Entropy of a five-state model with exclusions on the square lattice

Each site of the infinite square lattice is in one of the states a, b, c, d, e. Nearest neighbours may not form the pairs ae, bd, cd, ce, dd, de or ee, in either order. All allowed configurations have weight 1. Bound κ = lim Z^(1/N), where Z sums these weights on a rectangle of N sites with free boundaries. The entropy per site is ln κ.

Bounds are rounded outwards (lower ones down, upper ones up), and the gaps between them come from the printed numbers.

Let λₙ and μₙ be the growth factors of Z per row on an open strip and on a cylinder, with rows of n sites. Building Z column by column instead uses a matrix S that is symmetric, because the weights are mirror symmetric. Rayleigh's principle for S, with half of a strip as trial vector, gives κ^(n−m) ≥ λₙ/λₘ for odd m < n, and tr Sⁿ gives κⁿ ≤ μₙ for even n (Calkin–Wilf).

Each growth factor is the top eigenvalue of a transfer matrix T. Rows equivalent under spatial symmetry or exchanging a with b and d with e form one class, as do those joined by a slash, which continue alike. Entry (i, j) sums the weights of all rows of class j that can follow one of class i. Rows that are forbidden, or that nothing can follow, are left out.

Strip of 1, on a, c, d: T = [2 1 1; 2 1 0; 1 0 0] has the characteristic factor x³ − 3x² − x + 1, so λ₁ ≈ 3.2143.
Strip of 2, on aa/ab, ac, ad, cc: T = [4 4 2 1; 4 4 1 1; 2 1 1 0; 4 4 0 1] has the characteristic factor x³ − 10x² + 4x + 9, so λ₂ ≈ 9.4778. Closing it changes nothing, so μ₂ = λ₂.
Strip of 3, on aaa/aba, aab, aac/abc, aad, abe, aca, acb, acc, ada, cac, cad, ccc, dad: T = [4 4 8 2 2 2 2 4 1 2 2 1 1; 4 4 8 2 2 2 2 4 1 2 2 1 0; 4 4 8 1 1 2 2 4 1 2 1 1 0; 2 2 2 1 0 1 1 1 1 0 0 0 0; 2 2 2 0 1 1 1 1 1 0 0 0 0; 4 4 8 2 2 2 2 4 0 2 2 1 1; 4 4 8 2 2 2 2 4 0 2 2 1 0; 4 4 8 1 1 2 2 4 0 2 1 1 0; 2 2 4 2 2 0 0 0 0 1 2 0 1; 4 4 8 0 0 2 2 4 1 2 0 1 0; 2 2 2 0 0 1 1 1 1 0 0 0 0; 4 4 8 0 0 2 2 4 0 2 0 1 0; 2 0 0 0 0 1 0 0 1 0 0 0 0] maps (50, 50, 48, 17, 17, 49, 49, 47, 19, 46, 16, 46, 6) to (1431, 1425, 1375, 477, 477, 1412, 1406, 1356, 544, 1325, 460, 1306, 168), so 168/6 ≤ λ₃ ≤ 1356/47. Numerically, λ₃ ≈ 28.646.
Cylinder of 3, on aaa/aab, aac/abc, aad, acc, ccc: T = [8 12 3 6 1; 8 12 2 6 1; 4 4 2 1 0; 8 12 1 6 1; 8 12 0 6 1] has the characteristic factor x³ − 29x² + 33x + 81, so μ₃ ≈ 27.703.
Cylinder of 4, on aaaa/abab, aaab, aaac/abac, aaad, aabb, aabc, aacc/abcc/acbc, abad, acac, acad, accc, adad, cccc: T = [4 8 16 4 4 16 20 4 4 4 8 2 1; 4 8 16 4 4 16 20 4 4 4 8 1 1; 4 8 16 3 4 16 20 3 4 3 8 1 1; 2 4 6 3 2 6 5 2 1 2 1 1 0; 4 8 16 4 4 16 20 4 4 4 8 0 1; 4 8 16 3 4 16 20 3 4 3 8 0 1; 4 8 16 2 4 16 20 2 4 2 8 0 1; 2 4 6 2 2 6 5 3 1 2 1 1 0; 4 8 16 2 4 16 20 2 4 2 8 1 1; 2 4 6 2 2 6 5 2 1 2 1 1 0; 4 8 16 1 4 16 20 1 4 1 8 0 1; 2 2 4 2 0 0 0 2 1 2 0 1 0; 4 8 16 0 4 16 20 0 4 0 8 0 1] maps (38, 38, 37, 13, 38, 37, 37, 13, 37, 13, 36, 5, 36) to (3170, 3165, 3126, 1102, 3160, 3121, 3082, 1102, 3087, 1089, 3043, 420, 3004), so 3160/38 ≤ μ₄ ≤ 1102/13. Numerically, μ₄ ≈ 83.884.

Each eigenvalue lies between a Rayleigh quotient and the largest ratio (Tv)ᵢ/vᵢ of a positive vector (Collatz–Wielandt), and what follows uses those enclosures unrounded, or the exact values. The table takes the best m, and gives the least gap so far in ln κ over the entropy, Δ ≈ 1.11 per site. The times at n = 3 and 5 include finding μₙ.
n | m | κ ≥ | κ ≤ | gap/Δ | time
2 | 1 | 2.9486 | 3.0786 | 3.9% | <0.01 s
3 | 1 | 2.9853 | – | 2.8% | 0.01 s
4 | 3 | 3.02548 | 3.02636 | 0.026% | 0.02 s
5 | 3 | 3.02571 | – | 0.019% | 0.07 s
6 | 5 | 3.0259745 | 3.0259828 | 0.00025% | 0.5 s
7 | 5 | 3.0259763 | – | 0.00019% | 0.5 s
8 | 7 | 3.025978403 | 3.025978498 | 2.8×10⁻⁶% | 16 s

Parity matters here: μ₃^(1/3) = 3.02582 is below κ. The trial vector may also weight the states a, b, c, d, e along each side of the strip: (3, 3, 3, 1, 1) lifts √(λ₃/λ₁) from 2.985316 to 3.025885, and (3, 3, 3, 1, 1) lifts √(λ₅/λ₃) from 3.02571280 to 3.02597768.

Altogether 1.107234478 ≤ ln κ ≤ 1.107234510. With activities exp(∓0.0005) for state c, μ₈ gives κ ≤ 3.025496271 and κ ≤ 3.026460981. By convexity, with κ ≥ 3.025978403, its share ρ of the sites obeys 0.31868 ≤ ρ ≤ 0.31894.